The 5dσ level of an electron and the charges 5 and −2 at R = 8 bohr

An electron in ℝ³ has H = −½Δ − 5/r_A + 2/r_B in atomic units, with A and B fixed 8 apart. In ξ = (r_A+r_B)/8 and η = (r_B−r_A)/8, 5dσ has axial angular momentum m = 0, 2 nodes in ξ and 2 nodes in η. We enclose the 5dσ eigenvalue E.

Bounds are rounded outwards (lower ones down, upper ones up). Gaps and percentages come from the printed numbers, unless stated otherwise.

At R = 0 the level is the 5d state of charge 3, at −9/50. At large R, 5dσ becomes A's n = 5 parabolic state with n₁ = 2, n₂ = 2, at −1/2.

With E = −(1/32)p², 2r_Ar_B(H−E) splits into
X = −∂(ξ²−1)∂ + p²(ξ²−1) − 24ξ on ξ > 1 and Y = −∂(1−η²)∂ + p²(1−η²) − 56η on |η| < 1.
Let α be X's third eigenvalue, and β Y's third. Both grow with p, and they cancel at the p of 5dσ. So any p and λ with α ≥ λ ≥ −β prove E ≥ −(1/32)p², and the reverse inequalities prove the reverse.

For a lower bound take p = 3.1 and λ = 1.2, and put ν = 24/2p = 120/31 and x = 6.2(ξ−1). Expand in Laguerre functions, f = e^(−x/2) Σ cₖLₖ(x). X is the diagonal 12.4(k+1/2) − ν(ν−1) − 24, plus D†D with D = x d/dx + x/2 − 89/31. D†D is a sum of squares that link neighbouring k. Dropping the squares that reach k ≥ 4 can only lower X − 1.2. It leaves a diagonal tail ≥ 19.4 and this form, exact in the proof and rounded here:
−30.11c₀² − 17.71c₁² − 5.313c₂² + 7.087c₃² + (2.871c₀ + c₁)² + (1.871c₁ + 2c₂)² + (0.8710c₂ + 3c₃)².
Gaussian elimination, here and below on the exact form, gives the pivots −21.9 (c₀), −12.8 (c₁), 0.536 (c₂), 3.35 (c₃). Each negative one counts an eigenvalue under λ, and with 2 negative pivots, α ≥ 1.2.

On series Σ (2l+1)uₗPₗ(η) of Legendre polynomials, Y + 1.2 has the form Σ [(2l+1)(l²+l−54.8)uₗ² + 56(l+1)(uₗ−uₗ₊₁)² + 9.61(l+1)(l+2)(uₗ−uₗ₊₂)²/(2l+3)]. Dropping the squares that reach l ≥ 10 leaves a tail ≥ 55.2 and this symmetric 10×10 band matrix:
l | diagonal | to l+1 | to l+2 | pivot
0 | 7.607 | −56 | −6.407 | 7.61
1 | 21.13 | −112 | −11.53 | −391
2 | 58.88 | −168 | −16.47 | 118
3 | 125.3 | −224 | −21.36 | −99.9
4 | 233.5 | −280 | −26.21 | 841
5 | 395.6 | −336 | −31.05 | 339
6 | 623.7 | −392 | −35.88 | 275
7 | 929.7 | −448 | −40.70 | 276
8 | 1280 | −504 | – | 358
9 | 1214 | – | – | 272
With 2 negative pivots, β ≥ −1.2 and E ≥ −(1/32)(3.1)² ≥ −0.3004.

For an upper bound keep every square, but set the coefficients with k ≥ 4 or l ≥ 10 to zero, which can only raise α and β. At p = 3.07, λ = 0.9 and ν = 1200/307, X − 0.9 gives
−30.13c₀² − 17.85c₁² − 5.570c₂² + 6.710c₃² + (2.909c₀ + c₁)² + (1.909c₁ + 2c₂)² + (0.9088c₂ + 3c₃)² + (−0.09121c₃)²,
with pivots −21.7 (c₀), −12.8 (c₁), 0.393 (c₂), −3.19 (c₃), so α < 0.9. Y + 0.9 gives Σ [(2l+1)(l²+l−55.1)uₗ² + 56(l+1)(uₗ−uₗ₊₁)² + 9.4249(l+1)(l+2)(uₗ−uₗ₊₂)²/(2l+3)]:
l | diagonal | to l+1 | to l+2 | pivot
0 | 7.183 | −56 | −6.283 | 7.18
1 | 20.01 | −112 | −11.31 | −417
2 | 56.94 | −168 | −16.16 | 114
3 | 122.6 | −224 | −20.94 | −113
4 | 230.0 | −280 | −25.70 | 770
5 | 391.3 | −336 | −30.45 | 324
6 | 618.6 | −392 | −35.19 | 253
7 | 923.9 | −448 | −39.92 | 209
8 | 1319 | −504 | – | 85.8
9 | 1816 | – | – | −2395
With 3 negative pivots, β < −0.9 and E < −0.2945.

Keeping N Laguerre and L Legendre terms, and tuning p, gives these bounds on E. The spreads are the distances between the two bounds on α, and on β, at the true p.
N | L | α spread | β spread | lower | upper | gap/(−E) | time
0 | 0 | – | – | −1.76 | none | – | 6 ms
4 | 4 | 0.0003 | 58 | −0.759 | −0.063 | 235% | 9 ms
4 | 6 | 0.0003 | 22 | −0.496 | −0.220 | 93% | 8 ms
4 | 8 | 0.0003 | 4 | −0.330 | −0.286 | 15% | 7 ms
4 | 10 | 0.0003 | 0.2 | −0.2981 | −0.2962 | 0.64% | 7 ms
4 | 12 | 0.0003 | 0.002 | −0.296588 | −0.296569 | 0.0064% | 8 ms
5 | 14 | 4×10⁻⁶ | 5×10⁻⁶ | −0.296572182 | −0.296572091 | 3.1×10⁻⁵% | 8 ms
6 | 16 | 1×10⁻⁷ | 6×10⁻⁹ | −0.2965721139 | −0.2965721124 | 5.1×10⁻⁷% | 9 ms
The first row, with no squares, solves 10p + 12/p − 144/p² = 74. With long cuts but one whole group of squares omitted, the bound is −0.894 without 56(1−η) (201% too low), −0.376 without p²(1−η²) (27% too low) and −0.348 without D†D (17% too low).

Uncertified, the eigenfunctions of X and Y for 5dσ have ⟨ξ⟩ = 1.765, ⟨ξ²⟩ = 3.555, ⟨η⟩ = 0.553 and ⟨η²⟩ = 0.394. So ⟨1/r_A⟩ = (1/4)(1.765 + 0.553)/(3.555 − 0.394) = 0.183, ⟨1/r_B⟩ = (1/4)(1.765 − 0.553)/(3.555 − 0.394) = 0.0959. Their unrounded values give ⟨−½Δ⟩ = 0.428 and, by the virial theorem, dE/dR = −0.016.

Stretching the pair in 5dσ, cuts that reach a gap of 0.01% before rounding give:
R | p | N | L | E
4 | 1.3 | 5 | 10 | [−0.21266, −0.21264]
8 | 3.1 | 4 | 12 | [−0.29659, −0.29656]
12 | 5.0 | 4 | 14 | [−0.34889, −0.34886]
20 | 9.0 | 4 | 17 | [−0.40345, −0.40342]
30 | 14 | 4 | 20 | [−0.43435, −0.43432]
60 | 29 | 3 | 28 | [−0.46682, −0.46678]